Lowest level of a quantum-well structure with 200 meV barriers

In this cross-section the outer rectangles reach to infinity. The inner columns are 3, 8 and 5 nm wide, and the inner rows, from the top, 6 and 8 nm high.

  1    2   [3]   4    5
 [6]  [7]  [8]  [9]  10
 11  [12] [13] [14]  15
 16  [17]  18   19   20

Brackets mark the well material, with V = 0 and effective mass m = 0.2. Elsewhere V = 200 meV and m = 0.22. Bound the lowest level E of −∇·c∇ + V in the plane, where c = (38.1/m) meV·nm², and its binding energy below the continuum of the quantum wells. Where is the coarse lower bound's slack?

Bounds, including those on the binding energy, are rounded outwards (lower ones down, upper ones up). Gaps and binding energies come from the printed bounds.

In meV and nm, c = 190.5 in the well and 173.2 outside. Motion along any one column or row costs at least that line's one-dimensional lowest level ε.

line | well widths | ε ≥
column 1, 6, 11, 16 | 6 nm | 28.7
column 2, 7, 12, 17 | unbounded | 0
column 3, 8, 13, 18 | unbounded | 0
column 4, 9, 14, 19 | 14 nm | 7.2
column 5, 10, 15, 20 | no well | 200
row 1, 2, 3, 4, 5 | 8 nm | 18.5
row 6, 7, 8, 9, 10 | unbounded | 0
row 11, 12, 13, 14, 15 | 16 nm | 5.7
row 16, 17, 18, 19, 20 | 3 nm | 70.4

The outermost lines put the continuum's edge between 18.5274 and 18.5275. With ε as the potential along the other axis, and the smaller c throughout, the adiabatic bound is E ≥ 5.3 by columns and 7.2 by rows. Hard walls around a 16×14 nm rectangle give E ≤ 190.5×113π²/12544 ≤ 17.0, already a bound state.

Hersch's method gives each shared border its own number p, and adds p∫ψ² over that border to the energy on one side and −p∫ψ² on the other, which changes nothing in total. Each rectangle then separates into intervals with these Robin coefficients at their ends (c∂ψ/∂n + pψ = 0), and E is at least the lowest rectangle's level. The table gives each interval's two coefficients and its ground state, with rounded constants and coordinates measured within the rectangle, and adds up the exact levels, each rounded down.

rectangle | x ends: ground state | y ends: ground state | level ≥
1 | (open, −19): exp(0.110x) | (−180.1, open): exp(−1.04y) | 200 − 2.1 − 187.3 = 10.6
2 | (19, −141.4): cosh(0.825x + 0.13) | (−111.2, open): exp(−0.642y) | 200 − 118.0 − 71.5 = 10.5
3 | (141.4, 140.2): sin(0.297x + 0.38) | (−34.5, open): exp(−0.181y) | 16.8 − 6.3 = 10.5
4 | (−140.2, 43.7): cosh(0.810(5−x) + 0.32) | (−114.6, open): exp(−0.662y) | 200 − 113.6 − 75.9 = 10.5
5 | (−43.7, open): exp(−0.252x) | (−175.7, open): exp(−1.01y) | 200 − 11.1 − 178.3 = 10.6
6 | (open, −50.5): exp(0.265x) | (88, 180.1): sin(0.355(6−y) + 0.36) | −13.4 + 23.9 = 10.5
7 | (50.5, −30.7): sinh(0.0855x + 0.33) | (17, 111.2): sin(0.251(6−y) + 0.41) | −1.4 + 12.0 = 10.6
8 | (30.7, 27.4): cos(0.177x − 0.74) | (2, 34.5): cos(0.155y − 0.068) | 5.9 + 4.5 = 10.4
9 | (−27.4, 185.4): sin(0.104(5−x) + 0.11) | (1.6, 114.6): sin(0.212(6−y) + 0.34) | 2.0 + 8.5 = 10.5
10 | (−185.4, open): exp(−1.07x) | (0.9, 175.7): sin(0.229(6−y) + 0.22) | 200 − 198.5 + 9.0 = 10.5
11 | (open, −158.2): exp(0.913x) | (4.1, −88): cosh(0.508y + 0.047) | 200 − 144.6 − 44.8 = 10.6
12 | (158.2, −30.4): sin(0.232x + 0.27) | (77.2, −17): sin(0.0425y + 0.10) | 10.2 + 0.3 = 10.5
13 | (30.4, 20.5): cos(0.167x − 0.76) | (178.4, −2): sin(0.166y + 0.18) | 5.3 + 5.2 = 10.5
14 | (−20.5, 183.3): sin(0.164(5−x) + 0.17) | (186.5, −1.6): sin(0.169y + 0.17) | 5.1 + 5.4 = 10.5
15 | (−183.3, open): exp(−1.06x) | (123.3, −0.9): sin(0.164y + 0.23) | 200 − 194.1 + 4.6 = 10.5
16 | (open, −181): exp(1.05x) | (open, −4.1): exp(0.0237y) | 200 − 189.2 − 0.1 = 10.7
17 | (181, 27.1): sin(0.469x + 0.46) | (open, −77.2): exp(0.405y) | 41.8 − 31.3 = 10.5
18 | (−27.1, −1.7): cosh(0.178(8−x) − 0.055) | (open, −178.4): exp(1.03y) | 200 − 5.5 − 183.8 = 10.7
19 | (1.7, 132.6): sin(0.257(5−x) + 0.32) | (open, −186.5): exp(1.08y) | 200 + 11.4 − 200.9 = 10.5
20 | (−132.6, open): exp(−0.766x) | (open, −123.3): exp(0.712y) | 200 − 101.6 − 87.8 = 10.6

Hence E ≥ 10.4, set by rectangle 8. Subdividing tightens this. Each row below uses the optimal p on its grid for the lower bound, and Rayleigh–Ritz with piecewise biquadratic functions for the upper one. Those end in exponential tails.

parts per inner side | per open side | numbers p | lower | upper | gap/binding | time
1 | 1 | 31 | 10.58 | 11.53 | 12% | 8 ms
2 | 2 | 142 | 10.74 | 10.93 | 2.5% | 30 ms
4 | 4 | 604 | 10.832 | 10.884 | 0.68% | 80 ms
8 | 8 | 2488 | 10.865 | 10.880 | 0.20% | 0.6 s
16 | 17 | 10676 | 10.8753 | 10.8788 | 0.046% | 5.6 s

It binds by 7.6486 to 7.6522 meV (the table divides by the first), where the adiabatic bound allows 11.4 and the certificate 8.2.

With undivided rectangles, the best p makes all 20 levels equal, and their Lagrange multipliers act as probabilities. On the best trial state the 20 inequalities have a total slack of 10.8788 − 10.58 ≈ 0.30. The shares, uncertified, are:

rectangle | multiplier | trial probability | slack
8 | 35.0% | 35.3% | 20.4%
13 | 31.4% | 33.0% | 1.3%
14 | 7.4% | 7.7% | 0.3%
3 | 8.5% | 7.1% | 13.8%
9 | 6.6% | 6.5% | 6.9%
7 | 5.1% | 4.7% | 8.0%
12 | 3.7% | 3.7% | 4.8%
6 | 1.6% | 1.2% | 4.9%
4 | 0.1% | 0.2% | 14.4%
2 | 0.1% | 0.2% | 11.3%
11 | 0.1% | 0.1% | 10.7%
18 | 0.1% | 0.1% | 1.5%
17 | 0.1% | <0.1% | 0.8%
the other seven together | 0.2% | 0.2% | 0.9%